Saturation field of competing exchange on the pendant-spin pyrochlore lattice, J = (1, −3)

Spins 1/2 sit on the infinite pyrochlore lattice with one extra site hanging from every site. Its 3D cell has eight sites (A1 to A4, B1 to B4), and A2(0,−1,0) is A2 shifted by (0,−1,0) cells. Each cell's 16 bonds form two symmetry classes:
class 1, J₁ = 1: A1–A2, A1–A2(0,−1,0), A1–A3, A1–A3(−1,0,0), A1–A4, A1–A4(0,0,1), A2–A3, A2–A3(−1,1,0), A2–A4, A2–A4(0,1,1), A3–A4, A3–A4(1,0,1) (making a connected net)
class 2, J₂ = −3: A1–B3, A2–B2, A3–B4, A4–B1 (to the pendant sites, making dimers)
H = Σ J Sᵢ·Sⱼ − h Σ Sᶻᵢ counts each bond once, with ħ = 1. Bound h*, the least h at which the fully polarized state is a ground state.

Bounds are rounded outwards (lower ones down, upper ones up), and a tiny safety margin can shift even round values. Gaps come from the printed bounds.

Let p₁, p₂ average the singlet projector Π = 1/4 − S·S by class, and n average ν = 1/2 − Sᶻ. A cell's energy exceeds the polarized state's by −12p₁ + 12p₂ + 8hn. Since 0 ≤ Πᵢⱼ ≤ νᵢ + νⱼ, and the antiferromagnetic couplings sum to 6 at A1 and 0 at B1, h* ≤ 6.

Give a magnon, or one flipped spin, the amplitudes u = 3, 0, −3, 0, 0, 0, 1, −1 on A1, A2, A3, A4, B1, B2, B3, B4 in every cell. A bond's Π is then (Δu)²/2, and by class Σ(Δu)² is 8 × 3² + 2 × 6² = 144 and 2 × 2² = 8. So h* ≥ (144 − 3 × 8)/(2 × 20) = 3.

A search for compact bound states of two, three or four magnons found none that beats one magnon.

Spread the coefficients of −12p₁ + 12p₂ + 8hn over a cluster to make an operator W, perhaps with added terms whose weights cancel over equivalent places. If W ≥ 0, then summing its symmetry copies shows that no state lies below the polarized one, so h* ≤ h. Here is one of 4 clusters tried with tuned weights, the best trade-off of bound and simplicity in its size range:
I, a class-1 tetrahedron with one of its 16 neighbours: A1, A2, A3, A4, B2
The table has the best h at which a search by Newton's method certified each, to 0.001, with the number of free weights in brackets.
cluster | sites | equal weights | tuned weights | added pair terms | added three-site terms | gap relative to 3.000 | seconds
I | 5 | 4.001 | 3.001 (2) | 3.001 (4) | 3.001 (7) | 0.033% | 0.3

At h = 3.01, number the sites of I from 1 to 5 and share out these weights evenly:
Π, class 1, total −12: −6 over 1–2, 2–3, 2–4; −6 over 1–3, 1–4, 3–4
Π, class 2, total 12: 12 over 2–5
ν, A sites, total 12.04: 12.04 over 1, 3, 4; 0 over 2
ν, B sites, total 12.04: 12.04 over 5
With 1 to 5 flipped spins, W's lowest levels are 0.0061, 1.9, 7.3, 15, 24. Interval Cholesky factorization proves W ≥ 0.0061 outside the polarized state, where it vanishes, so h* ≤ 3.01. The table's 3.001 comes from a separate certificate at that h, with the weights tuned to seven decimals.

The best upper bound is the table's entry for I with tuned weights, whose certificate isn't printed. So 3.000 ≤ h* ≤ 3.001. The two sides are only 0.001 apart.